A Schur complement for atoms coupled to cavities on two triangles that share a side

The bonds ⟨ij⟩ are 1–2, 1–3, 2–3, 2–4, 3–4. N bosonic excitations hop by −Σ t(bᵢ†bⱼ + bⱼ†bᵢ). On sites 1 and 4 a two-level atom holds at most one, at energy δ, and elsewhere a cavity holds any number, at energy 0. Enclose the lowest eigenvalue E₀ for
  (a) N = 2; t = 2; δ = 1
  (b) N = 2; t = 2; δ = −3
  (c) N = 2; t = 1; δ = −4
  (d) N = 2; t = 1; δ = −8

Bounds, including intermediate ones, are rounded outwards (lower ones down, upper ones up). Percentages come from the rounded numbers as printed.

(a) Use the symmetric wavefunction ψ of the N positions, labelled by the sites' occupations. A hop from a site with n bosons then carries a factor n. No off-diagonal element is positive, so by Perron–Frobenius some ground state is nonnegative and has every symmetry. Up to the site permutations (1 4) and (2 3), the amplitudes (with their weights) are ψ₁ on 1100 (8), ψ₂ on 1001 (2), ψ₃ on 0200 (2), ψ₄ on 0110 (2). The weight w counts the configurations that share an amplitude, times N!/Π nᵢ!. H is symmetric for the squared norm Σ wψ², and ⟨H⟩ = Σ wψ(Hψ)/Σ wψ². On the amplitudes, H acts as
  (Hψ)₁ = −ψ₁ − 2ψ₂ − 2ψ₃ − 2ψ₄
  (Hψ)₂ = −8ψ₁ + 2ψ₂
  (Hψ)₃ = −8ψ₁ − 4ψ₄
  (Hψ)₄ = −8ψ₁ − 4ψ₃

Single out ψ₁, which has the lowest diagonal entry. Call its index a, and write Hₐₖ for the coefficient of ψₖ in (Hψ)ₐ. The block Q of the other amplitudes has no positive off-diagonal element. So for any positive vector u, it exceeds the diagonal matrix of the ratios dₖ = (Qu)ₖ/uₖ by a sum of squares. Eliminating those amplitudes then proves H ≥ E, if E is below every dₖ and Σₖ HₐₖHₖₐ/(dₖ − E) ≤ Hₐₐ − E. With u = (1, …, 1) the ratios are 2, −4, −4, and E = −8.95 passes:
  16/(2 + 8.95) + 16/(−4 + 8.95) + 16/(−4 + 8.95) ≤ 7.9259 ≤ −1 + 8.95 = 7.95.

For an upper bound, ψ = (3, 2, 5, 5) has Hψ = (−27, −20, −44, −44) and ⟨H⟩ = (−648 − 80 − 440 − 440)/(72 + 8 + 50 + 50) = −134/15 ≤ −8.9333. Second-order perturbation theory, Hₐₐ − Σₖ HₐₖHₖₐ/(Hₖₖ − Hₐₐ), gives −1 − 16/3 − 16 − 16 ≈ −38.333, provably too low.

Hence −8.95 ≤ E₀ ≤ −8.9333, a gap of 0.19% of the trial energy's depth below the best unsymmetrized configuration (at 0). Numerically (uncertified) E₀ ≈ −8.9401, so the lower bound has 59% of the slack.

(b) Now
  (Hψ)₁ = −5ψ₁ − 2ψ₂ − 2ψ₃ − 2ψ₄
  (Hψ)₂ = −8ψ₁ − 6ψ₂
  (Hψ)₃ = −8ψ₁ − 4ψ₄
  (Hψ)₄ = −8ψ₁ − 4ψ₃

Single out ψ₂. With u = (25, 26, 26) the ratios are −229/25, −152/13, −152/13, and E = −11.89 passes:
  16/(−229/25 + 11.89) ≤ 5.8609 ≤ −6 + 11.89 = 5.89.

For an upper bound, ψ = (3, 4, 3, 3) has Hψ = (−35, −48, −36, −36) and ⟨H⟩ = (−840 − 384 − 216 − 216)/(72 + 32 + 18 + 18) = −414/35 ≤ −11.8285. Second-order perturbation theory gives −6 − 16 = −22, provably too low.

Hence −11.89 ≤ E₀ ≤ −11.8285, a gap of 1.1% of the trial energy's depth below the best unsymmetrized configuration (at −6). Numerically E₀ ≈ −11.8306, so the lower bound has 97% of the slack.

(c) Now
  (Hψ)₁ = −5ψ₁ − ψ₂ − ψ₃ − ψ₄
  (Hψ)₂ = −4ψ₁ − 8ψ₂
  (Hψ)₃ = −4ψ₁ − 2ψ₄
  (Hψ)₄ = −4ψ₁ − 2ψ₃

Single out ψ₂. With u = (1, …, 1) the ratios are −7, −6, −6, and E = −9.57 passes:
  4/(−7 + 9.57) ≤ 1.5565 ≤ −8 + 9.57 = 1.57.

With u = (3, 2, 2) the ratios are −19/3, −8, −8, and E = −9.34 passes:
  4/(−19/3 + 9.34) ≤ 1.3304 ≤ −8 + 9.34 = 1.34.

For an upper bound, ψ = (7, 22, 4, 4) has Hψ = (−65, −204, −36, −36) and ⟨H⟩ = (−3640 − 8976 − 288 − 288)/(392 + 968 + 32 + 32) = −1649/178 ≤ −9.2640. Second-order perturbation theory gives −8 − 4/3 ≈ −9.333, within the bounds.

Hence −9.34 ≤ E₀ ≤ −9.2640, a gap of 6.0% of the trial energy's depth below the best unsymmetrized configuration (at −8). Numerically E₀ ≈ −9.2645, so the lower bound has over 99% of the slack.

(d) Now
  (Hψ)₁ = −9ψ₁ − ψ₂ − ψ₃ − ψ₄
  (Hψ)₂ = −4ψ₁ − 16ψ₂
  (Hψ)₃ = −4ψ₁ − 2ψ₄
  (Hψ)₄ = −4ψ₁ − 2ψ₃

Single out ψ₂. With u = (1, …, 1) the ratios are −11, −6, −6, and E = −16.71 passes:
  4/(−11 + 16.71) ≤ 0.7006 ≤ −16 + 16.71 = 0.71.

With u = (2, 1, 1) the ratios are −10, −10, −10, and E = −16.61 passes:
  4/(−10 + 16.61) ≤ 0.6052 ≤ −16 + 16.61 = 0.61.

For an upper bound, ψ = (4, 28, 1, 1) has Hψ = (−66, −464, −18, −18) and ⟨H⟩ = (−2112 − 25984 − 36 − 36)/(128 + 1568 + 2 + 2) = −7042/425 ≤ −16.5694. Second-order perturbation theory gives −16 − 4/7 ≈ −16.571, within the bounds.

Hence −16.61 ≤ E₀ ≤ −16.5694, a gap of 7.1% of the trial energy's depth below the best unsymmetrized configuration (at −16). Numerically E₀ ≈ −16.5697, so the lower bound has over 99% of the slack.